Landau levels with both Rashba and Dresselhaus coupling

An electron in the continuum plane has H = ½π² + (σ_xπ_y − σ_yπ_x) + 0.3(σ_xπ_x − σ_yπ_y), with π = p + (−y, x) for a field B = 2, Pauli matrices σ and ħ = m = e = 1. With n the Landau index, the parity (−1)ⁿσ_z is conserved. Enclose E, the second Landau level of parity +1.

Bounds, including intermediate ones, are rounded outwards (lower ones down, upper ones up). Relative gaps and percentages come from the printed numbers.

The state (n, σ_z) has energy 2(n + ½). The Rashba term joins (n, ↑) to (n + 1, ↓), with the squared element 2·2·1²(n + 1) = 4(n + 1). The Dresselhaus term joins (n, ↓) to (n + 1, ↑), with 0.36(n + 1). The sector is a chain with energies aᵢ and bonds bᵢ from i to i + 1:
i | n, spin | aᵢ | bᵢ²
0 | 0, ↑ | 1 | 4
1 | 1, ↓ | 3 | 0.72
2 | 2, ↑ | 5 | 12
3 | 3, ↓ | 7 | 1.44
4 | 4, ↑ | 9 | 20
5 | 5, ↓ | 11 | 2.16
6 | 6, ↑ | 13 | 28
7 | 7, ↓ | 15 | 2.88
8 | 8, ↑ | 17 | 36
9 | 9, ↓ | 19 | 3.6

Cutting the chain gives upper bounds. For lower bounds, Cauchy–Schwarz trades each bond b of the tail for shifts −w and −b²/w of its two sites. If the tail then stays above ε, there are at most as many levels below ε as negative pivots dᵢ = aᵢ − ε − bᵢ²/dᵢ₊₁.

Keep 4 sites, with w alternating between 0.33 and 2.4 from b₃ on. Site 4 becomes 9 − 2.4 − 1.44/0.33 ≥ 2.23, and site 5 becomes 11 − 0.33 − 20/2.4 ≥ 2.33. Every two sites these rise by 1.8 and 0.67. At ε = 2.16:
  d₃ = 4.84 − 0.33 ≈ 4.51
  d₂ = 2.84 − 12/4.51 ≈ 0.17925
  d₁ = 0.84 − 0.72/0.17925 ≈ −3.177
  d₀ = −1.16 + 4/3.177 ≈ 0.099
With one negative pivot, E ≥ 2.16. The plain cut at ε = 2.28 has
  d₃ = 4.72
  d₂ = 2.72 − 12/4.72 ≈ 0.17763
  d₁ = 0.72 − 0.72/0.17763 ≈ −3.333
  d₀ = −1.28 + 4/3.333 ≈ −0.080
With two negative pivots, E ≤ 2.28.

Keep 8 sites, with w alternating between 0.23 and 2.2 from b₇ on. Site 8 becomes 17 − 2.2 − 2.88/0.23 ≥ 2.2782608, and site 9 becomes 19 − 0.23 − 36/2.2 ≥ 2.4063636. Every two sites these rise by 0.87 and 0.36. At ε = 2.1698521:
  d₇ = 12.8301479 − 0.23 ≈ 12.6001479
  d₆ = 10.8301479 − 28/12.6001479 ≈ 8.60795176
  d₅ = 8.8301479 − 2.16/8.60795176 ≈ 8.579217126
  d₄ = 6.8301479 − 20/8.579217126 ≈ 4.498932859
  d₃ = 4.8301479 − 1.44/4.498932859 ≈ 4.5100719964
  d₂ = 2.8301479 − 12/4.5100719964 ≈ 0.169436495
  d₁ = 0.8301479 − 0.72/0.169436495 ≈ −3.4192318
  d₀ = −1.1698521 + 4/3.4192318 ≈ 0.0000013
With one negative pivot, E ≥ 2.1698521. The plain cut at ε = 2.1698596 has
  d₇ = 12.8301404
  d₆ = 10.8301404 − 28/12.83014 ≈ 8.64778
  d₅ = 8.8301404 − 2.16/8.64778 ≈ 8.5803653
  d₄ = 6.8301404 − 20/8.5803653 ≈ 4.49923731
  d₃ = 4.8301404 − 1.44/4.49923731 ≈ 4.510086155
  d₂ = 2.8301404 − 12/4.510086155 ≈ 0.169437347
  d₁ = 0.8301404 − 0.72/0.169437347 ≈ −3.4192179
  d₀ = −1.1698596 + 4/3.4192179 ≈ −0.0000014
With two negative pivots, E ≤ 2.1698596.

In exact arithmetic, with gaps relative to the cyclotron energy 2:
sites | first w | lower | upper | relative gap | seconds
2 | 1.1 | 1.5 | 4.3 | 1.4 | 0.03
3 | 2.7 | 2.1 | 3.9 | 0.90 | 0.04
4 | 0.33 | 2.16 | 2.28 | 0.060 | 0.04
5 | 2.4 | 2.168 | 2.206 | 0.019 | 0.04
6 | 0.26 | 2.1697 | 2.1714 | 8.5e-4 | 0.03
8 | 0.23 | 2.1698521 | 2.1698596 | 3.8e-6 | 0.04
10 | 0.22 | 2.169852268 | 2.169852286 | 9.0e-9 | 0.03

The eigenstate's weights on sites 0 to 7 are about 0.0647, 0.0222, 0.5555, 0.3277, 0.0233, 0.0063, 1.8e-4 and 3.3e-5 (uncertified). The unrounded weights of all sites give ⟨σ_z⟩ ≈ 0.288. Second-order perturbation theory from site 1 gives 3 + 4/2 − 0.72/2 ≈ 4.640, which is above the best upper bound by 124% of 2.

The first three levels of each parity:
parity | level | lower | upper
+1 | 1 | −0.29312 | −0.29311
+1 | 2 | 2.16985 | 2.16986
+1 | 3 | 4.31991 | 4.31992
−1 | 1 | 0.46574 | 0.46575
−1 | 2 | 1.41613 | 1.41614
−1 | 3 | 3.68521 | 3.68522
The ground level has parity +1, and the first gap lies between 0.75885 and 0.75887.